Thermal correlation of the spin-½ compass–Heisenberg model on the square lattice with two types of bond at T = 20

The infinite square lattice has a site at each integer (x,y). Sites that differ by (1,0) share a bond of type 1, and those that differ by (0,1) share a bond of type 2. Each site has Pauli matrices X, Y, Z, and H is the sum of 3 XᵢXⱼ + YᵢYⱼ + ZᵢZⱼ over bonds of type 1 and XᵢXⱼ + 3 YᵢYⱼ + ZᵢZⱼ over bonds of type 2. Bound ⟨X₁X₂⟩, where spin 1 is on the site at (0,0) and spin 2 is on the site at (1,0), in any equilibrium state at temperature T = 20 that has all of H's symmetries.

Bounds are rounded outwards (lower ones down, upper ones up), unless marked "about". Gaps come from the printed numbers.

In equilibrium no local operator a can lower the free energy, which gives the energy–entropy balance ⟨a†[H,a]⟩/T ≥ ⟨a†a⟩ ln(⟨a†a⟩/⟨aa†⟩). The right side is convex, and so at least its tangent (1 + t)⟨a†a⟩ − c⟨aa†⟩ whenever c ≥ eᵗ.

Number the nearby sites 3 = (−1,0), 4 = (0,1), 5 = (0,−1), 6 = (2,0), 7 = (1,1), 8 = (1,−1). Then [H, X₁] = −2iZ₁Y₂ − 2iZ₁Y₃ + 2iY₁Z₂ + 2iY₁Z₃ − 6iZ₁Y₄ − 6iZ₁Y₅ + 2iY₁Z₄ + 2iY₁Z₅ and [H, Z₁] = −6iY₁X₂ − 6iY₁X₃ + 2iX₁Y₂ + 2iX₁Y₃ − 2iY₁X₄ − 2iY₁X₅ + 6iX₁Y₄ + 6iX₁Y₅, and so on. Symmetry, with complex conjugation, reduces the averages needed below to m₁ = ⟨X₁X₂⟩, m₂ = ⟨Y₁Y₂⟩, m₃ = ⟨Z₁Z₂⟩, m₄ = ⟨X₂X₄⟩, m₅ = ⟨X₂X₃⟩, m₆ = ⟨Y₂Y₃⟩, m₇ = ⟨Z₂Z₃⟩ and m₈ = ⟨Z₂Z₄⟩. Each inequality is scaled to whole numbers.

For a lower bound:
a = −Y₁Y₂ + Z₁Z₂ has ⟨a†a⟩ = 2 + 2m₁, ⟨aa†⟩ = 2 + 2m₁ and ⟨a†[H,a]⟩ = −48m₁ − 20m₂ − 12m₃ − 16m₄ − 24m₅, and with t = 0, c = 1 gives −12m₁ − 5m₂ − 3m₃ − 4m₄ − 6m₅ ≥ 0.
a = −iY₂ + X₁Z₂ − iY₁ + Z₁X₂ has ⟨a†a⟩ = 4 − 4m₁ + 4m₂ + 4m₃, ⟨aa†⟩ = 4 + 4m₁ + 4m₂ − 4m₃ and ⟨a†[H,a]⟩ = 16 − 88m₁ − 8m₂ − 8m₃ − 32m₄ + 24m₅ − 8m₆ − 8m₇ − 16m₈, and with t = 1/2, c = 5/3 gives 11 + 62m₁ + 2m₂ − 98m₃ − 12m₄ + 9m₅ − 3m₆ − 3m₇ − 6m₈ ≥ 0.
a = −iY₂ + X₁Z₂ + iY₁ − Z₁X₂ has ⟨a†a⟩ = 4 − 4m₁ − 4m₂ − 4m₃, ⟨aa†⟩ = 4 + 4m₁ − 4m₂ + 4m₃ and ⟨a†[H,a]⟩ = 32 − 104m₁ − 56m₂ − 56m₃ + 64m₄ + 24m₅ + 8m₆ + 8m₇ + 16m₈, and with t = 1, c = 11/4 gives 23 + 69m₁ − 29m₂ + 81m₃ + 16m₄ + 6m₅ + 2m₆ + 2m₇ + 4m₈ ≥ 0.
a = Z₂ − iX₁Y₂ + iY₁X₂ − Z₁ has ⟨a†a⟩ = 4 − 4m₁ − 4m₂ − 4m₃, ⟨aa†⟩ = 4 + 4m₁ + 4m₂ − 4m₃ and ⟨a†[H,a]⟩ = 32 − 104m₁ − 56m₂ − 56m₃ + 64m₄ + 24m₅ + 8m₆ + 8m₇ + 16m₈, and with t = 1, c = 11/4 gives 23 + 69m₁ + 81m₂ − 29m₃ + 16m₄ + 6m₅ + 2m₆ + 2m₇ + 4m₈ ≥ 0.
The positive operator (1 − X₂X₄)(1 − Y₂Y₄) gives 1 − 2m₄ − m₈ ≥ 0.
Added with weights 55, 14, 23, 11, 53, these make 989 + 2554m₁ − 23m₂ + 7m₃ + 50m₄ + 26m₆ + 26m₇ − m₈ ≥ 0. As no m exceeds 1 in size, m₁ ≥ −561/1277, about −0.439.

For an upper bound:
a = −Y₁Y₂ − Z₁Z₂ has ⟨a†a⟩ = 2 − 2m₁, ⟨aa†⟩ = 2 − 2m₁ and ⟨a†[H,a]⟩ = −48m₁ − 20m₂ − 12m₃ + 16m₄ + 24m₅, and with t = 0, c = 1 gives −12m₁ − 5m₂ − 3m₃ + 4m₄ + 6m₅ ≥ 0.
a = −iY₂ − X₁Z₂ − iY₁ − Z₁X₂ has ⟨a†a⟩ = 4 + 4m₁ + 4m₂ − 4m₃, ⟨aa†⟩ = 4 − 4m₁ + 4m₂ + 4m₃ and ⟨a†[H,a]⟩ = −16 − 88m₁ − 40m₂ − 8m₃ − 64m₄ − 24m₅ − 8m₆ + 8m₇ + 16m₈, and with t = 0, c = 1 gives −2 − 31m₁ − 5m₂ + 19m₃ − 8m₄ − 3m₅ − m₆ + m₇ + 2m₈ ≥ 0.
a = Z₂ + iX₁Y₂ + iY₁X₂ + Z₁ has ⟨a†a⟩ = 4 + 4m₁ − 4m₂ + 4m₃, ⟨aa†⟩ = 4 − 4m₁ + 4m₂ + 4m₃ and ⟨a†[H,a]⟩ = −16 − 88m₁ − 8m₂ − 40m₃ + 32m₄ − 24m₅ + 8m₆ − 8m₇ − 16m₈, and with t = 0, c = 1 gives −2 − 31m₁ + 19m₂ − 5m₃ + 4m₄ − 3m₅ + m₆ − m₇ − 2m₈ ≥ 0.
a = −iY₂ − X₁Z₂ has ⟨a†a⟩ = 2 + 2m₁, ⟨aa†⟩ = 2 − 2m₁ and ⟨a†[H,a]⟩ = −12 − 48m₁ − 8m₂ − 16m₃ − 8m₄ − 12m₅, and with t = −1/8, c = 23/26 gives −151 − 1539m₁ − 104m₂ − 208m₃ − 104m₄ − 156m₅ ≥ 0.
Added with weights 47, 24, 24, 1, these make −247 − 3591m₁ − 3m₂ − 13m₃ − 12m₄ − 18m₅ ≥ 0. As no m exceeds 1 in size, m₁ ≤ −67/1197, about −0.056.

Imposing this for every a on k connected sites, at 12 equally spaced t up to ±0.6875, with stationarity and positive density matrices on k + 1 sites, is a semidefinite program. Gaps are relative to the size of a 14-site cluster's uncertified −0.15.
k | shapes of k sites | unknown averages | m₁ ≥ | m₁ ≤ | gap | time
1 | 1 | 3 | −1.000 | 0.252 | 835% | 0.1 s
2 | 1 | 8 | −0.386 | −0.070 | 211% | 0.1 s
3 | 2 | 87 | −0.253 | −0.095 | 105% | 2 s

At k = 3, the range is [−0.667, 0.667] without the balance inequalities, [−0.660, −0.095] with only the negative t, [−0.253, −0.086] with only the positive t, and [−0.260, −0.094] with four t up to ±0.5625. Leaving out stationarity changes neither end by as much as 0.001. At other temperatures, with the t spaced to suit, it is [−0.043, −0.033] at T = 80, [−0.097, −0.060] at T = 40, [−0.574, −0.120] at T = 10 and [−0.666, −0.109] at T = 5.